³¹Si in the d5/2–s1/2–d3/2 shell model with a Gaussian force

³¹Si is modelled as six protons and nine neutrons outside an inert ¹⁶O core, in the finite basis of the orbits 0d5/2, 1s1/2 and 0d3/2 at ε = 0, 0.9 and 5.1 MeV. They interact only through the force v exp(−r₁₂²/(0.8 b)²), for oscillator orbitals of length b, with v = −40, −40, 8 and 8 MeV in triplet-even, singlet-even, triplet-odd and singlet-odd states. Bound the ground-state energy E, the lowest of 23,558 levels.

Bounds are rounded outwards (lower ones down, upper ones up). Gaps come from the printed numbers, and each set of other percentages is rounded to sum to 100%, counting any unlisted rest.

Diagonal elements of the interaction V, in MeV:
d5/2–d5/2, J = 0…5: −2.22, −1.17, −0.57, −0.91, −0.28, −1.87
d5/2–s1/2, J = 2, 3: −0.59, −1.74 (T = 0) and −0.97, 0.17 (T = 1)
d5/2–d3/2, J = 1…4: −2.88, −1.48, −0.77, −1.87 (T = 0) and 0.29, −0.18, 0.12, −1.47 (T = 1)
s1/2–s1/2, J = 0, 1: −2.06, −2.06
s1/2–d3/2, J = 1, 2: −1.74, −0.97 (T = 0) and 0.17, −0.59 (T = 1)
d3/2–d3/2, J = 0…3: −1.38, −1.04, −0.32, −1.54
Between J = 0 pairs in d5/2, s1/2, d3/2, V ≈ [−2.22, −0.76, −2.05; −0.76, −2.06, −0.62; −2.05, −0.62, −1.38].

Average over all determinants of protons (d5/2)⁶, neutrons (d5/2)⁶ (s1/2)² (d3/2)¹. Pair counts times means of the unrounded V, isospin 0 then 1, are 21·(−1.4482) + 45·(−0.5039) for d5/2–d5/2, 6·(−1.2587) + 18·(−0.3047) for d5/2–s1/2, 3·(−1.5933) + 9·(−0.5161) for d5/2–d3/2, 1·(−2.0580) for s1/2–s1/2 and 2·(−0.3047) for s1/2–d3/2. With Σε = 6.9, this centroid gives E ≤ −71.31.

H is the sum over 105 pairs of V + (ε₁ + ε₂)/14, whose lowest eigenvalues, with their (J, T), are at least −4.075 (0, 1), −4.061 (1, 0), −2.484 (3, 0) and −2.353 (2, 1). So E ≥ 105·(−4.075) ≥ −427.88. By Sasaki's bound one pair state holds at most (15 − 1)/2 = 7 pairs, so filling the multiplets gives E ≥ 21·(−4.075) + 21·(−4.061) + 49·(−2.484) + 14·(−2.353) ≥ −325.52.

Minimizing ⟨H⟩ over two-body density matrices that obey necessary conditions gives a lower bound. Coupled to good angular momentum, the matrix has 63 entries, with ⟨T²⟩ ≥ 15/4. D, Q and G require ⟨O†O⟩ ≥ 0 for O = aa, a†a† and a†a, and T1 and T2 require ⟨O†O + OO†⟩ ≥ 0 for a†a†a† and a†a†a, in blocks labelled by the rank and isospin of O. Where a row's optimum clearly violates a block not yet imposed, one is named. The last row gives up isospin averaging, to fix exactly Z = 6 valence protons.
conditions | blocks, largest size | E ≥ | gap | violated eigenvalue | time
D | 10, 5 | −427.86 | 6783% | G(1, 0): −9.0 | 30 ms
DQ | 20, 5 | −182.27 | 2042% | G(1, 0): −3.5 | 50 ms
DG | 22, 8 | −84.98 | 164% | Q(3, 0): −0.19 | 50 ms
DQG | 32, 8 | −83.07 | 127% | T2(3/2, 1/2): −0.16 | 50 ms
+T1 | 45, 22 | −82.59 | 118% | T2(3/2, 1/2): −0.11 | 0.1 s
+T2 | 60, 66 | −80.54 | 78% | – | 0.9 s
+sharp Z | 64, 130 | −78.41 | 37% | – | 14 s
From above, Hartree–Fock (0.1 s) gives −73.36 and diagonalization (23,558 states, 2 s) gives −76.49. So −78.41 ≤ E ≤ −76.49 MeV, with the lower bound from the +sharp Z row, whose own certificate isn't printed. Gaps to that upper bound are shares of 5.18 MeV, the trial state's gain below the centroid.

In the trial state, the DQG certificate's squares make up its gap of 6.58 MeV (G 84%, Q 14%, D 2%). Of its 12 G blocks, these matter most. Listed, from unrounded values, are the lowest eigenvalue at the DQ optimum, the MeV lost if the block is dropped, its squares' value in the trial state, and the main transitions in its leading square.
block | eigenvalue | loss | value | transitions
(1, 0) | −3.50 | 16 | 0.88 | 56% d3/2→d5/2, 20% d5/2→d5/2, 11% s1/2→s1/2
(1, 1) | −0.83 | 3.9 | 2.15 | 52% d3/2→d5/2, 18% d5/2→d5/2, 14% s1/2→s1/2
(3, 0) | −3.50 | 2.4 | 0.94 | 55% d3/2→d5/2, 14% s1/2→d5/2, 13% d5/2→s1/2
(2, 0) | −2.76 | 2.1 | 0.54 | 41% d3/2→s1/2, 35% d3/2→d5/2, 8% d3/2→d3/2
(2, 1) | −0.65 | 0.84 | 0.90 | 28% s1/2→d5/2, 24% d3/2→s1/2, 21% d3/2→d5/2
(4, 0) | −2.76 | 0.043 | 0.10 | 81% d3/2→d5/2, 19% d5/2→d3/2

The orbits' occupations (uncertified), and the number of pairs in the fullest J = 0 isotriplet, with I the total spin:
optimum | d5/2 | s1/2 | d3/2 | pairs | ⟨I²⟩
DQ | 8.24 | 2.76 | 4.00 | 36.63 | −341.6
DQG | 9.73 | 3.00 | 2.26 | 3.21 | 0.1
+T1 | 9.45 | 3.12 | 2.43 | 2.99 | 0.1
+T2 | 9.88 | 3.26 | 1.86 | 3.02 | 1.5
Hartree–Fock | 10.33 | 3.32 | 1.36 | 2.40 | 12.6
diagonalization | 10.08 | 3.31 | 1.60 | 2.97 | 3.8

The lowest level of each of these spins, with the same H, has these two lower bounds and upper bound:
I | DQG | +T2, proton number fixed exactly | E ≤
1/2 | −83.05 | −78.36 | −74.63
3/2 | −82.90 | −78.14 | −76.49
5/2 | −82.60 | −77.76 | −75.01
7/2 | −82.18 | −77.18 | −74.56
9/2 | −81.62 | −76.39 | −73.74
11/2 | −80.89 | −75.38 | −73.24
13/2 | −79.99 | −74.11 | −71.13
These figures can't order I = 1/2, 5/2 or 7/2 against I = 3/2. Above the I = 3/2 level, I = 9/2 lies at 0.10 to 4.40, I = 11/2 lies at 1.11 to 4.90 and I = 13/2 lies at 2.38 to 7.01 MeV.